Handy–Bessis bounds for a superconducting island with Josephson energy −5 cos φ − 0.4 cos 2φ

A superconducting island has H = 4n² + V in units of its charging energy e²/2C, with V = −5 cos φ − 0.4 cos 2φ. The phase φ has period 2π, and n = −i d/dφ counts Cooper pairs, with no cut-off. V has a local minimum of −5.40 at φ = 0; a local maximum of 4.60 at φ = π. Bound the lowest level, E₀.

Bounds, including derived ones, are rounded outwards (lower ones down, upper ones up). Widths come from the printed numbers.

The lowest state has no node, so cₜ = ∫ψ cos tφ dφ are the moments of a positive measure. For a test function h, (H − E)h = R with
  R = −4h″ + (−5 cos φ − 0.4 cos 2φ − E)h.
At E = E₀, ∫Rψ dφ = 0. Taking h = cos tφ gives
  −0.2cₜ₊₂ − 2.5cₜ₊₁ + [4t² − E]cₜ − 2.5cₜ₋₁ − 0.2cₜ₋₂ = 0
With c₀ = 1, in terms of E and c₁,
  c₂ = −2.5E − 12.5c₁
  c₃ = −12.5 + 31.25E + 175.25c₁ − 5Ec₁
  c₄ = 155.25 − 590.625E + 12.5E² − 3203.125c₁ + 125Ec₁
  c₅ = (−67050 + 209625E − 5000E² + 1147829c₁ − 53420Ec₁ + 400E²c₁)/16
  c₆ = (3271010 − 11325885E + 347500E² − 2000E³ − 61565425c₁ + 3130000Ec₁ − 30000E²c₁)/32

Their Toeplitz matrix must be positive. Where that fails, some h has R > 0, which the integral above forbids at E₀. At E = −2.7,
  h = 7 + 5 cos φ + cos 2φ
  h″ = −5 cos φ − 4 cos 2φ
  R = 6.2 − 5 cos φ + 3.4 cos 2φ − 3.5 cos 3φ − 0.2 cos 4φ
R is positive, with minimum 0.90 at φ = 0. As h > 0 too, the local energy E + R/h exceeds E, and E₀ > −2.7 (Barta).
At E = −2.252,
  h = 985 + 873 cos φ + 143 cos 2φ + 14 cos 3φ + cos 4φ
  h″ = −873 cos φ − 572 cos 2φ − 126 cos 3φ − 16 cos 4φ
  R = 7.12 − 1.904 cos φ − 1.664 cos 2φ + 0.928 cos 3φ + 2.652 cos 4φ − 5.3 cos 5φ − 0.2 cos 6φ
R is positive, with minimum 1.1 at φ ≈ ±2.50. Also h > 0, so E₀ > −2.252.
At E = −1.7,
  h = −6 − 6 cos φ − cos 2φ
  h″ = 6 cos φ + 4 cos 2φ
  R = 5 − 0.5 cos φ − 0.3 cos 2φ + 3.7 cos 3φ + 0.2 cos 4φ
R is positive, with minimum 1.1 at φ ≈ ±1.00. Here h < 0, so the local energy E + R/h is below E, and E₀ < −1.7.
At E = −2.243,
  h = −982 − 873 cos φ − 143 cos 2φ − 14 cos 3φ − cos 4φ
  h″ = 873 cos φ + 572 cos 2φ + 126 cos 3φ + 16 cos 4φ
  R = 8.474 − 5.239 cos φ + 1.751 cos 2φ − 0.802 cos 3φ − 2.643 cos 4φ + 5.3 cos 5φ + 0.2 cos 6φ
R is positive, with minimum 1.1 at φ ≈ ±1.78. Here h < 0, so the local energy E + R/h is below E, and E₀ < −2.243.
The table has the best bounds found as more moments are used, each with an exactly checked h. Diagonalization guides the search for E. The interval's width is relative to the first excitation energy, E₁ − E₀ ≈ 5.92.

moments up to | largest parity block | E₀ | width | seconds
harmonic 2 | 2 | [−5.5, 4.7] | 1.7 | 0.04
harmonic 4 | 3 | [−2.57, −1.85] | 0.12 | 0.03
harmonic 6 | 4 | [−2.2507, −2.2443] | 0.0011 | 0.03
harmonic 8 | 5 | [−2.247554, −2.247534] | 3.4×10⁻⁶ | 0.04
harmonic 10 | 6 | [−2.24754401, −2.24754398] | 5.1×10⁻⁹ | 0.05

Perturbation theory about the free island multiplies its lowest state by 1 + h₁ + h₂ + …, with
  h₁ = 1.25 cos φ + 0.025 cos 2φ
  h₂ = (9000 cos φ + 22500 cos 2φ + 1000 cos 3φ + 9 cos 4φ)/115200
Its partial sums, of the terms as rounded, compare with the best bounds on E₀ as follows.

order | energy term | sum | (sum − nearer bound)/(E₁ − E₀)
0 and 1 | 0 | 0 | 0.38
2 | −3.13 | −3.130 | −0.15
3 | −15/64 ≈ −0.234 | −3.364 | −0.19
4 | ≈ 2.128 | −1.236 | 0.17
5 | ≈ 0.461 | −0.775 | 0.25
6 | ≈ −3.024 | −3.799 | −0.26

Let E* be the lowest level for V = −2.5 cos φ − 0.4 cos 2φ. With test functions h,
  R = −4h″ + (−2.5 cos φ − 0.4 cos 2φ − E)h
  −0.2cₜ₊₂ − 1.25cₜ₊₁ + [4t² − E]cₜ − 1.25cₜ₋₁ − 0.2cₜ₋₂ = 0
  c₂ = −2.5E − 6.25c₁
  c₃ = (−100 + 250E + 929c₁ − 80Ec₁)/16
  c₄ = (2436 − 19050E + 800E² − 55625c₁ + 4000Ec₁)/64
At E = −0.95,
  h = 15 + 8 cos φ + cos 2φ
  h″ = −8 cos φ − 4 cos 2φ
  R = 4.05 − 0.75 cos φ + 0.95 cos 2φ − 2.85 cos 3φ − 0.2 cos 4φ
R is positive, with minimum 1.0 at φ ≈ ±1.98. Also h > 0, so E* > −0.95.
At E = −0.5,
  h = −13 − 8 cos φ − cos 2φ
  h″ = 8 cos φ + 4 cos 2φ
  R = 3.7 − 0.65 cos φ − 1.3 cos 2φ + 2.85 cos 3φ + 0.2 cos 4φ
R is positive, with minimum 0.40 at φ = π. Here h < 0, so the local energy E + R/h is below E, and E* < −0.5.
Moments up to harmonic 10 put E* in [−0.72710324, −0.72710323], and E* − E₀ in [1.52044074, 1.52044078].